Delsarte–Yudin and Cohn–Woo three-point bounds for 18 particles on the sphere S² with the Gaussian core exp(−6r²)

N = 18 classical particles lie on the unit sphere in ℝ³, and r is the chord between two. The energy E sums exp(−6r²) over all 153 pairs, and E₀ is its minimum.

Bounds are rounded outwards (lower ones down, upper ones up). The percentages that pairs and triples leave or close come from the printed bounds.

With t = x·y = 1 − r²/2, a pair has f(t) = exp(12t − 12). The zonal polynomials of S² are P₁ = t, P₂ = (3t² − 1)/2, P₃ = (5t³ − 3t)/2, P₄ = (35t⁴ − 30t² + 3)/8, P₅ = (63t⁵ − 70t³ + 15t)/8, P₆ = (231t⁶ − 315t⁴ + 105t² − 5)/16, P₇ = (429t⁷ − 693t⁵ + 315t³ − 35t)/16, … By the addition theorem, each structure factor S_k = 1 + (1/9) Σ_pairs P_k(t) is a sum of squares. For h = Σ c_k P_k,
E = 162 c₀ − 9 h(1) + Σ_pairs (f − h) + 9 Σ_(k≥1) c_k S_k,
so E₀ ≥ 162 c₀ − 9 h(1) if h ≤ f and c₁, c₂, … ≥ 0.

Where should h touch f? The uniform moments are ⟨t^j⟩ = 0, 1/3, 0, 1/5, 0, 1/7, 0, … If S₁ to S_m vanished, a particle's 17 partners would have Σ t^j = 18⟨t^j⟩ − 1 = −1, 5, −1, 13/5, −1, 11/7, −1, … up to j = m. Rule m, the Gauss or Radau quadrature for these sums, puts w partners at each root t of a polynomial. As f's derivatives are nonnegative, its Hermite interpolant there is an h ≤ f. Each has c_k ≥ 0, and proves E₀ ≥ 9 Σ w f. The last column is the rule's own 1 + Σ w P_(m+1)(t), which no real configuration can make negative. All entries are calculated from the unrounded t and w.
m | polynomial | t (w) | f(t) | lower bound | S_(m+1)
1 | 17t + 1 | −1/17 (17) | 3.033×10⁻⁶ | 0.0004 | −7.4
2 | (t + 1)(4t − 1) | −1 (4.2), 1/4 (12.8) | 3.775×10⁻¹¹, 0.0001234 | 0.014 | −7.5
3 | 7t² + t − 2 | −0.611 (8.3), 0.468 (8.7) | 4.034×10⁻⁹, 0.001685 | 0.131 | −4.5
4 | (t + 1)(5t² − t − 1) | −1 (1.8), −0.358 (8.39), 0.558 (6.81) | 3.775×10⁻¹¹, 8.344×10⁻⁸, 0.004987 | 0.305 | −3.8
5 | 15t³ + 5t² − 7t − 1 | −0.809 (4.26), −0.135 (7.15), 0.610 (5.59) | 3.756×10⁻¹⁰, 1.214×10⁻⁶, 0.009313 | 0.4687 | −1.3
6 | (t + 1)(35t³ + 5t² − 15t − 1) | −1 (0.75), −0.698 (4.46), −0.066 (6.48), 0.621 (5.3) | 3.775×10⁻¹¹, 1.413×10⁻⁹, 2.787×10⁻⁶, 0.01061 | 0.5064 | 2.1
At m = 7, 35t⁴ + 70t³ − 30t − 3 has a root outside (−1, 1). Rule 6 has S₈ = 6.0, S₉ = −1.8, S₁₀ = −0.20, S₁₁ = 0.53, S₁₂ = 0.90. Imposing S_k ≥ 0 up to k = 22 gives 0.5190.

For an explicit h of degree 6, round the nodes to −1, −0.7, −0.7, −0.1, −0.1, 0.6, 0.6 (doubled where h is tangent). Calculated unrounded and shown to 6 decimals (or to one digit where that would give 0), f's divided differences are
order 0: 4×10⁻¹¹, 1×10⁻⁹, 1×10⁻⁹, 0.000002, 0.000002, 0.00823, 0.00823
order 1: 4×10⁻⁹, 2×10⁻⁸, 0.000003, 0.000022, 0.011754, 0.098757
order 2: 4×10⁻⁸, 0.000005, 0.000032, 0.01676, 0.12429
order 3: 0.000006, 0.000045, 0.012868, 0.153614
order 4: 0.000043, 0.009864, 0.108266
order 5: 0.006138, 0.075694
order 6: 0.043473
h = 4×10⁻¹¹ + (4×10⁻⁹)(t + 1) + (4×10⁻⁸)(t + 1)(t + 0.7) + 0.000006(t + 1)(t + 0.7)² + 0.000043(t + 1)(t + 0.7)²(t + 0.1) + 0.006138(t + 1)(t + 0.7)²(t + 0.1)² + 0.043473(t + 1)(t + 0.7)²(t + 0.1)²(t − 0.6)
= −0.000093 − 0.002079t − 0.012604t² − 0.008579t³ + 0.051649t⁴ + 0.093083t⁵ + 0.043473t⁶
= 0.012246 + 0.032667 P₁ + 0.041813 P₂ + 0.037939 P₃ + 0.025356 P₄ + 0.01182 P₅ + 0.003011 P₆.
Here f − h = (t + 1)(t + 0.7)²(t + 0.1)²(t − 0.6)² f⁽⁷⁾(ξ)/5040 ≥ 0, h(1) = 0.16485 and E₀ ≥ 0.500.

Could real particles follow rule 6? Call its shells A, B, C, D. The polynomials ℓ_a = Σ ℓ_ak P_k that are 1 on shell a and 0 on the others are −0.0417 − 0.375 P₁ − 0.2083 P₂ − 0.875 P₃, 0.4262 + 0.0151 P₁ + 1.1775 P₂ + 1.5886 P₃, 0.184 − 0.5997 P₁ − 1.7695 P₂ − 0.9858 P₃, 0.4315 + 0.9596 P₁ + 0.8003 P₂ + 0.2722 P₃. Sums of their products would be uniform averages, so a pair in shell c, at t, would carry 18 Σ ℓ_ak ℓ_bk P_k(t)/n_k − ℓ_a(1)δ_bc − ℓ_b(1)δ_ac triangles with the other sides a and b, where n_k = 1, 3, 5, 7 counts harmonics. The table uses the unrounded t and ℓ, and takes each triangle on one of its sides.
ab on c | Gram determinant | count
AA on A | −4 | 0.375
AB on A | −2.884 | −0.802
AC on A | −1.136 | 0.793
AD on A | −0.144 | −0.616
BB on A | −1.95 | 1.771
BC on A | −0.584 | −2.008
BD on A | −0.006 | 5.504
CC on A | −0.017 | 7.225
CD on A | −0.308 | 0.473
DD on A | −1.543 | −0.058
BB on B | −1.143 | −0.717
BC on B | −0.043 | 2.096
BD on B | 0.245 | 1.788
CC on B | 0.498 | 2.199
CD on B | 0.18 | 2.526
DD on B | −0.798 | 0.064
CC on C | 0.986 | 1.492
CD on C | 0.611 | 1.641
DD on C | 0.173 | 1.868
DD on D | 0.322 | 1.974
The count is negative for AB on A, AD on A, BC on A, DD on A and BB on B. The count is positive, although a negative determinant forbids the triangle, for AA on A, AC on A, BB on A, BD on A, CC on A, CD on A, BC on B and DD on B.

For three distinct particles x, y, z let u = x·y, v = x·z, p = y·z − uv and q = (1 − u²)(1 − v²). The zonal polynomials of the azimuths about x become Q₀ = 1, Q₁ = p, Q₂ = 2p² − q, Q₃ = 4p³ − 3pq, Q₄ = 8p⁴ − 8p²q + q², Q₅ = 16p⁵ − 20p³q + 5pq², … Averaged over triples, M_k[i, j] = 16⟨u^i v^j Q_k⟩ + ⟨u^(i+j) (1 − u²)^k⟩ is positive semidefinite, by the same addition theorem, and the Gram determinant requires q ≥ p². A semidefinite program adds this up to total degree D, and interval arithmetic verifies its bound.
D | moments | nearest shells t (w) with w > 0.06, uncertified | lower bound | seconds
12 | 101 | …, −0.3 (0.3), −0.2 (3.2), 0.04 (3.5), 0.58 (0.3), 0.63 (4.8) | 0.5209 | 0.8
14 | 146 | …, −0.23 (2.9), 0.01 (3.9), 0.33 (0.3), 0.62 (4), 0.66 (1.1) | 0.5345 | 3.0
16 | 203 | …, −0.17 (3.5), 0.05 (2.9), 0.46 (0.6), 0.63 (4.6), 0.72 (0.1) | 0.5436 | 11

The best of 1000 numerical descents has, numerically, the point group D4d, 3 kinds of site (8 + 8 + 2) and the Delaunay coordinations 4 (×2), 5 (×8), 6 (×8), with t from −1 to 0.670. Its verified energy gives 0.5436 ≤ E₀ ≤ 0.5643. Pairs alone leave 8.0% of the upper bound. Triples close 4.2% of that at D = 12, 34.2% at D = 14 and 54.3% at D = 16, leaving 3.7%.

At D = 14 the gain over pairs (uncertified) falls to 92% without q ≥ p², 93% without M₀, under 1% without M₁, 37% without M₂, 33% without M₃, 81% without M₄ and 84% without M₅. These tests don't cover the other constraints. At D = 16, S₁ to S₁₀ are 0, 0.0045, 0.00050, 0.0044, 0.0025, 0.054, 3.0, 3.3, 0.38, 0 in the relaxed optimum (where 0 means under 10⁻⁴) and 0, 0.0015, 0, 0.015, 0.011, 0.055, 3.4, 2.3, 0.65, 0.50 in the trial. On the trial, the certificate's slack comes from penalized triangles (72%), M₄ (6%), M₁ (6%) and smaller terms (16%).